Bottom of the lowest band, from local energies, in a hexagonal lattice with plane group p6mm

A particle in the infinite continuum has H = −∇² + V, where

V = −2.5 C₁ − 1.5 C₂
C₁ = cos x + cos y + cos(x − y)
C₂ = cos(4x − 2y) + cos(2x − 4y) + cos(2x + 2y)

The coordinates are the phases bᵢ·r of the cell's reciprocal basis, so ∇² = ∂x² + ∂x∂y + ∂y², with energies in units of ħ²b₁²/2m. Reciprocal vectors G = (h, j) have integer entries, and |G|² = h² + hj + j². Bound the least energy E₀, which is measured from V's mean.

Bounds are rounded outwards (lower ones down, upper ones up). Percentages come from the printed numbers.

Term by term, V ≥ v = −(2.5×3 + 1.5×3) = −12. To improve on E₀ ≥ −12, write H = (∇ + ∇S)†·(∇ + ∇S) + ε, with S real and periodic. Here ε = V + ∇²S − |∇S|² is the local energy of exp(−S). The first term is nonnegative and annihilates exp(−S), so min ε ≤ E₀ ≤ max ε (Barta).

Build S from C₁ and C₂. Each symmetrized wave C below has −∇²C = tC, so its coefficient in ∇Cᵢ·∇Cⱼ is that in CᵢCⱼ times (tᵢ + tⱼ − t)/2.

wave | t | size at most
C₁ | 1 | 3
C₂ | 12 | 3
C₃ = cos(2x − y) + cos(x − 2y) + cos(x + y) | 3 | 3
C₄ = cos 2x + cos 2y + cos(2x − 2y) | 4 | 3
C₅ = cos(3x − 2y) + cos(3x − y) + cos(2x − 3y) + cos(2x + y) + cos(x − 3y) + cos(x + 2y) | 7 | 6
C₆ = cos(4x − 3y) + cos(4x − y) + cos(3x − 4y) + cos(3x + y) + cos(x − 4y) + cos(x + 3y) | 13 | 6
C₇ = cos(5x − 3y) + cos(5x − 2y) + cos(3x − 5y) + cos(3x + 2y) + cos(2x − 5y) + cos(2x + 3y) | 19 | 6
C₈ = cos 6x + cos 6y + cos(6x − 6y) | 36 | 3
C₉ = cos(8x − 4y) + cos(4x − 8y) + cos(4x + 4y) | 48 | 3

C₁² = 3/2 + C₁ + C₃ + (1/2) C₄, so |∇C₁|² = 3/2 + (1/2) C₁ − (1/2) C₃ − (1/2) C₄
C₁C₂ = (1/2) C₅ + (1/2) C₆ + (1/2) C₇, so ∇C₁·∇C₂ = (3/2) C₅ − (3/2) C₇
C₂² = 3/2 + C₂ + C₈ + (1/2) C₉, so |∇C₂|² = 18 + 6 C₂ − 6 C₈ − 6 C₉

For S = s₁C₁ + s₂C₂, ε has mean −1.5 s₁² − 18 s₂², and its terms include C₁ times −2.5 − s₁ − 0.5 s₁² and C₂ times −1.5 − 12 s₂ − 6 s₂².

The coefficients −2.5 and −0.125 would make ∇²S cancel V. Tuned for a term-by-term estimate, S = −0.13 C₂ gives
ε = −0.3042 − 2.5 C₁ − 0.0414 C₂ + 0.1014 C₈ + 0.1014 C₉.
The waves add up to at most 8.233 in size, so E₀ ≥ −8.54.

Tuned for the true minimum, S = −1.1 C₁ − 0.08 C₂ gives
ε = −1.9302 − 2.005 C₁ − 0.5784 C₂ + 0.605 C₃ + 0.605 C₄ − 0.264 C₅ + 0.264 C₇ + 0.0384 C₈ + 0.0384 C₉.
Subdivision proves −6.21 ≤ ε ≤ 2.3 everywhere.

Since min ε is concave in S, it can be maximized numerically, and then proved by subdivision. The listed waves join S in order of their terms' sizes in the last ε above. The shortfall is measured from the upper end of −5.75840 ≤ E₀ ≤ −5.75839, which Ritz's method and a Schur complement give in 486 fully symmetric functions (the ground state is positive, so it has that symmetry).

waves in S | rounded coefficients of C₁, C₂ | E₀ ≥ | relative shortfall | time
C₁ and C₂ | −1.1, −0.08 | −6.192 | 7.5% | 28 ms
+ C₃, C₄ | −0.27, −0.046 | −5.928 | 2.9% | 78 ms
+ C₅, C₇, C₈ | −0.98, −0.089 | −5.778 | 0.34% | 1.2 s
+ C₆, C₉ | −1.3, −0.10 | −5.7636 | 0.090% | 1.9 s

Add one wave to C₁ and C₂ and optimize again, for six of the seven others. C₃ with a rounded coefficient of −0.29 gives E₀ ≥ −6.015 (removing 41% of the shortfall), C₄ with −0.14 gives −6.105 (20%), C₅ with −0.053 gives −6.024 (39%), C₇ with 0.014 gives −5.818 (86%), C₈ with 0.0041 gives −6.083 (25%) and C₉ with 0.0023 gives −6.109 (19%).

Second-order perturbation theory gives −2.5²×(3/2)/1 − 1.5²×(3/2)/12 ≈ −9.656, which is provably too low, by about 68% of |E₀|.